Delsarte–Yudin bounds for 103 axes on ℝP³ with the Gaussian core exp(−8r²)

N = 103 undirected axes in ℝ⁴ act as classical particles. Two at an angle θ have the distance r = sin θ. (As unit quaternions they are orientations of a rigid body, and θ is half the rotation angle.) The energy E sums exp(−8r²) over all 5253 pairs, and E₀ is its minimum.

Bounds are rounded outwards (lower ones down, upper ones up). Gaps come from the printed bounds, and shares of the gap are rounded so that they add up.

With t = cos²θ, a pair has f(t) = exp(8t − 8). The zonal polynomials of ℝP³ are P₁ = (4t − 1)/3, P₂ = (16t² − 12t + 1)/5, P₃ = (64t³ − 80t² + 24t − 1)/7, P₄ = (256t⁴ − 448t³ + 240t² − 40t + 1)/9, P₅ = (1024t⁵ − 2304t⁴ + 1792t³ − 560t² + 60t − 1)/11, … By the addition theorem, each structure factor S_k = 1 + (2/103) Σ_pairs P_k(t) is a sum of squares. For h = Σ c_k P_k,
E = 5304.5 c₀ − 51.5 h(1) + Σ_pairs (f − h) + 51.5 Σ_(k≥1) c_k S_k,
so E₀ ≥ 5304.5 c₀ − 51.5 h(1) if h ≤ f and c₁, c₂, … ≥ 0.

Where should h touch f? The uniform moments are ⟨t^j⟩ = 1/4, 1/8, 5/64, 7/128, 21/512, 33/1024, 429/16384, … If S₁ to S_m vanished, a particle's 102 partners would have Σ t^j = 103⟨t^j⟩ − 1 = 99/4, 95/8, 451/64, 593/128, 1651/512, 2375/1024, 27803/16384, … up to j = m. Rule m, the Gauss or Radau quadrature for these sums, puts w partners at each root t of a polynomial. As f's derivatives are nonnegative, its Hermite interpolant there is an h ≤ f. Each has c_k ≥ 0, and proves E₀ ≥ 51.5 Σ w f. The last column is the rule's own 1 + Σ w P_(m+1)(t), which no real configuration can make negative. All entries are calculated from the unrounded t and w.
m | polynomial | t (w) | f(t) | lower bound | S_(m+1)
1 | 136t − 33 | 0.243 (102) | 0.002337 | 12.2 | −19
2 | t(198t − 95) | 0 (50.42), 0.480 (51.58) | 0.0003355, 0.01558 | 42.2 | −12
3 | 1488t² − 1056t + 83 | 0.090 (72.61), 0.620 (29.39) | 0.0006893, 0.04771 | 74.7 | −8.4
4 | t(1328t² − 1232t + 213) | 0 (32.88), 0.230 (50.18), 0.698 (18.94) | 0.0003355, 0.002109, 0.08920 | 93.02 | −5.3
5 | 4352t³ − 4880t² + 1296t − 47 | 0.043 (52.35), 0.341 (35.61), 0.737 (14.05) | 0.0004730, 0.005137, 0.1222 | 99.12 | −2.2
6 | t(752t³ − 936t² + 310t − 23) | 0 (21.27), 0.104 (39.56), 0.392 (28.58), 0.749 (12.59) | 0.0003355, 0.0007725, 0.007710, 0.1338 | 100.063 | 2.5
At m = 7, 4864t⁴ − 4480t³ + 240t² + 320t − 17 has a root outside (0, 1). Rule 6 has S₈ = 5.9, S₉ = −4.9, S₁₀ = 2.3, S₁₁ = 0.62, S₁₂ = 1.3.

For an explicit h of degree 4, round the nodes to 0, 0.2, 0.2, 0.7, 0.7 (doubled where h is tangent). Calculated unrounded and shown to 6 decimals, f's divided differences are
order 0: 0.000335, 0.001662, 0.001662, 0.090718, 0.090718
order 1: 0.00663, 0.013292, 0.178113, 0.725744
order 2: 0.03331, 0.329641, 1.095262
order 3: 0.42333, 1.531242
order 4: 1.582732
h = 0.000335 + 0.00663t + 0.03331t(t − 0.2) + 0.42333t(t − 0.2)² + 1.582732t(t − 0.2)²(t − 0.7)
= 0.000335 − 0.027415t + 0.370452t² − 1.317676t³ + 1.582732t⁴
= 0.023401 + 0.151258 P₁ + 0.219304 P₂ + 0.158824 P₃ + 0.055643 P₄.
Here f − h = t(t − 0.2)²(t − 0.7)² f⁽⁵⁾(ξ)/120 ≥ 0, h(1) = 0.60843 and E₀ ≥ 92.7.

Rule 6 violates S₉ ≥ 0. Linear programs go further, with h ≤ f proved in interval arithmetic.
degree | k > 6 held at S_k ≈ 0 | nearest shells t (w) with w ≥ 0.01, uncertified | lower bound | next S_k ≤ −0.002 (k ≤ 22) | seconds
9 | 9 | 0.149 (29.07), 0.407 (25.74), 0.75 (12.34) | 100.136 | S₁₀ = −3.1 | 0.03
10 | 9, 10 | 0.233 (20.27), 0.432 (20.46), 0.752 (12.05) | 100.191 | S₁₁ = −1.3 | 0.04
11 | 9, 10, 11 | 0.281 (19.16), 0.451 (16.51), 0.753 (11.91) | 100.208 | S₁₄ = −1.7 | 0.04
14 | 9, 10, 11, 14 | 0.29 (18.76), 0.453 (15.87), 0.753 (11.9) | 100.210 | S₁₇ = −1.6 | 0.05
22 | 9, 10, 11, 14, 17, 22 | 0.293 (18.47), 0.454 (15.67), 0.753 (11.89) | 100.210 | – | 0.09

The best of 1000 numerical descents has, numerically, 103 inequivalent sites, with t from 0 to 0.821. Its verified energy gives 100.210 ≤ E₀ ≤ 100.425. Random positions average 148.40, so the correlation energy (the amount that the upper bound saves) is 47.98. Relative to the correlation energy, the gap is 184% at degree 1, 121% at 2, 54% at 3, 15% at 4, 2.7% at 5, 0.75% at 6, 0.60% at 9, 0.49% at 10, 0.45% at 11, 0.45% at 14 and 0.45% at 22.

Of the remaining gap of 0.215, Σ (f − h) supplies 42.4% (all shares are uncertified, and from unrounded values). Here the trial's pairs are assigned to the relaxed optimum's nearest shell in t:
r | partners, relaxed | partners, trial | share of gap
0.497 | 11.9 | 12.66 | 39.4%
0.739 | 15.7 | 15.48 | 2.5%
0.841 | 18.5 | 18.99 | 0.4%
0.938 | 17.7 | 11.77 | 0.1%
0.973 | 18.0 | 22.97 | under 0.1%
0.996 | 18.5 | 13.13 | under 0.1%
1.000 | 1.81 | 7.01 | under 0.1%
The S_k supply 57.6%, with 11.8% from those that the next table leaves out. Forbidding P_k at degree 22 adds the last column to the relative gap. A 0 means zero within the solvers' tolerance.
k | c_k | relaxed S_k | trial S_k | share of gap | loss
1 | 0.177 | 0 | 5.5×10⁻⁵ | 0.2% | 202%
2 | 0.267 | 0 | 9.9×10⁻⁵ | 0.6% | 169%
4 | 0.125 | 0 | 0.0020 | 6.1% | 46%
5 | 0.0473 | 0 | 0.0061 | 7.0% | 14%
6 | 0.0103 | 0 | 0.097 | 24.1% | 1.3%
7 | 0 | 3.5 | 3.9 | 0% | 0
8 | 0 | 2.2 | 1.3 | 0% | 0
9 | 0.00114 | 0 | 0.28 | 7.8% | 0.26%

No slack term can exceed the gap, so a ground state has S₁ ≤ 0.215/(51.5c₁) ≤ 0.024.